Bottom of the lowest band, from local energies, in a simple cubic lattice with space group P4̄3m

A particle in the infinite continuum has H = −∇² + V, where

V = 0.2 C₁ − 0.2 C₂
C₁ = cos x + cos y + cos z
C₂ = sin 2x sin y sin z + cyclic

Lengths are in units of a/2π and energies of (2πħ/a)²/2m, for a cube of side a. Reciprocal vectors G = (h, j, l) have integer entries, and |G|² = h² + j² + l². Bound the least energy E₀, which is measured from V's mean. “+ cyclic” adds the two images, under x → y → z → x, of all the terms before it in its sum.

Bounds are rounded outwards (lower ones down, upper ones up). Percentages come from the printed numbers.

Term by term V ≥ −(0.2×3 + 0.2×3) = −1.2, and subdividing the cell proves V ≥ v = −0.733. To improve on E₀ ≥ −0.733, write H = (∇ + ∇S)†·(∇ + ∇S) + ε, with S real and periodic. Here ε = V + ∇²S − |∇S|² is the local energy of exp(−S). The first term is nonnegative and annihilates exp(−S), so min ε ≤ E₀ ≤ max ε (Barta).

Build S from C₁ and C₂. Each symmetrized wave C below has −∇²C = tC, so its coefficient in ∇Cᵢ·∇Cⱼ is that in CᵢCⱼ times (tᵢ + tⱼ − t)/2.

wave | t | size at most
C₁ | 1 | 3
C₂ | 6 | 3
C₃ = cos(x + y) + cos(x − y) + cyclic | 2 | 6
C₄ = sin x sin y sin z | 3 | 1
C₅ = cos 2x + cos 2y + cos 2z | 4 | 3
C₆ = cos 2x cos y cos z + cyclic | 6 | 3
C₇ = cos(2x + 2y) + cos(2x − 2y) + cyclic | 8 | 6
C₈ = sin 2x sin 2y sin z + cyclic | 9 | 3
C₉ = cos 3x cos y + cos 3x cos z + cyclic | 10 | 6
C₁₀ = sin 3x sin y sin z + cyclic | 11 | 3
C₁₁ = cos 3x cos 2y cos z + cos 3x cos y cos 2z + cyclic | 14 | 6
C₁₂ = cos 4x + cos 4y + cos 4z | 16 | 3
C₁₃ = cos(3x + 3y) + cos(3x − 3y) + cyclic | 18 | 6
C₁₄ = cos 4x cos 2y + cos 4x cos 2z + cyclic | 20 | 6
C₁₅ = cos 3x cos 3y cos 2z + cyclic | 22 | 3
C₁₆ = cos 4x cos 2y cos 2z + cyclic | 24 | 3

C₁² = 3/2 + C₃ + (1/2) C₅, so |∇C₁|² = 3/2 − (1/2) C₅
C₁C₂ = (3/2) C₄ + C₈ + (1/2) C₁₀, so ∇C₁·∇C₂ = 3 C₄ − C₈ − C₁₀
C₂² = 3/8 + (1/8) C₃ − (1/4) C₅ − (1/4) C₆ + (1/16) C₇ − (1/4) C₉ + (1/4) C₁₁ − (1/8) C₁₂ + (1/8) C₁₃ + (1/8) C₁₄ − (1/4) C₁₅ − (1/8) C₁₆, so |∇C₂|² = 9/4 + (5/8) C₃ − C₅ − (3/4) C₆ + (1/8) C₇ − (1/4) C₉ − (1/4) C₁₁ + (1/4) C₁₂ − (3/8) C₁₃ − (1/2) C₁₄ + (5/4) C₁₅ + (3/4) C₁₆

For S = s₁C₁ + s₂C₂, ε has mean −1.5 s₁² − 2.25 s₂², and its terms include C₁ times 0.2 − s₁ and C₂ times −0.2 − 6 s₂.

The coefficients 0.2 and −1/30 would make ∇²S cancel V. Tuned for a term-by-term estimate, S = 0.2 C₁ − 0.033 C₂ gives
ε = −0.06245025 − 0.002 C₂ − 0.000680625 C₃ + 0.0396 C₄ + 0.021089 C₅ + 0.00081675 C₆ − 0.000136125 C₇ − 0.0132 C₈ + 0.00027225 C₉ − 0.0132 C₁₀ + 0.00027225 C₁₁ − 0.00027225 C₁₂ + 0.000408375 C₁₃ + 0.0005445 C₁₄ − 0.00136125 C₁₅ − 0.00081675 C₁₆.
The waves add up to at most 0.21176 in size, so E₀ ≥ −0.2743.

Tuned for the true minimum, S = 0.15 C₁ − 0.032 C₂ gives
ε = −0.036054 + 0.05 C₁ − 0.008 C₂ − 0.00064 C₃ + 0.0288 C₄ + 0.012274 C₅ + 0.000768 C₆ − 0.000128 C₇ − 0.0096 C₈ + 0.000256 C₉ − 0.0096 C₁₀ + 0.000256 C₁₁ − 0.000256 C₁₂ + 0.000384 C₁₃ + 0.000512 C₁₄ − 0.00128 C₁₅ − 0.000768 C₁₆.
At (π, π, π), ε ≈ −0.1500, and subdivision proves −0.1598 ≤ ε ≤ 0.151 everywhere.

Since min ε is concave in S, it can be maximized numerically, and then proved by subdivision. The listed waves join S in order of their terms' sizes in the last ε above. The shortfall is measured from the upper end of −0.0616785 ≤ E₀ ≤ −0.0616784, which Ritz's method and a Schur complement give in 700 fully symmetric functions (the ground state is positive, so it has that symmetry).

waves in S | rounded coefficients of C₁, C₂ | E₀ ≥ | relative shortfall | time
C₁ and C₂ | 0.15, −0.033 | −0.1571 | 155% | 77 ms
+ C₄, C₅ | 0.19, −0.031 | −0.0977 | 58% | 0.1 s
+ C₃, C₈, C₁₀ | 0.20, −0.032 | −0.0687 | 11% | 4.2 s
+ C₆, C₁₃, C₁₄, C₁₅, C₁₆ | 0.20, −0.033 | −0.0665 | 7.8% | 1.0 s
+ C₇, C₉, C₁₁, C₁₂ | 0.20, −0.033 | −0.0657 | 6.5% | 1.2 s

Second-order perturbation theory gives −0.2²×(3/2)/1 − 0.2²×(3/8)/6 ≈ −0.06250, which is provably too low, by about 1.3% of |E₀|.

Scale V by λ, and compare the first row's bound and relative shortfall with those of the Schur complement on the 9 functions of least t, which lowers λV among the rest to a floor proved afresh for each λ. Barta's bounds use the unrounded coefficients.

λ | E₀ at most | floor of λV | rounded coefficients in S | Barta | Schur
0.25 | −0.0039029933 | −0.184 | 0.047, −0.0085 | −0.01244 (219%) | −0.0039030023 (0.00023%)
1 | −0.0616784 | −0.733 | 0.15, −0.033 | −0.1571 (155%) | −0.0616867 (0.013%)
4 | −0.8380 | −2.93 | 0.37, −0.11 | −1.300 (55%) | −0.8423 (0.51%)
16 | −6.46 | −11.8 | 0.70, −0.34 | −7.50 (16%) | −7.10 (9.9%)

The Schur bound is the higher at each of these depths.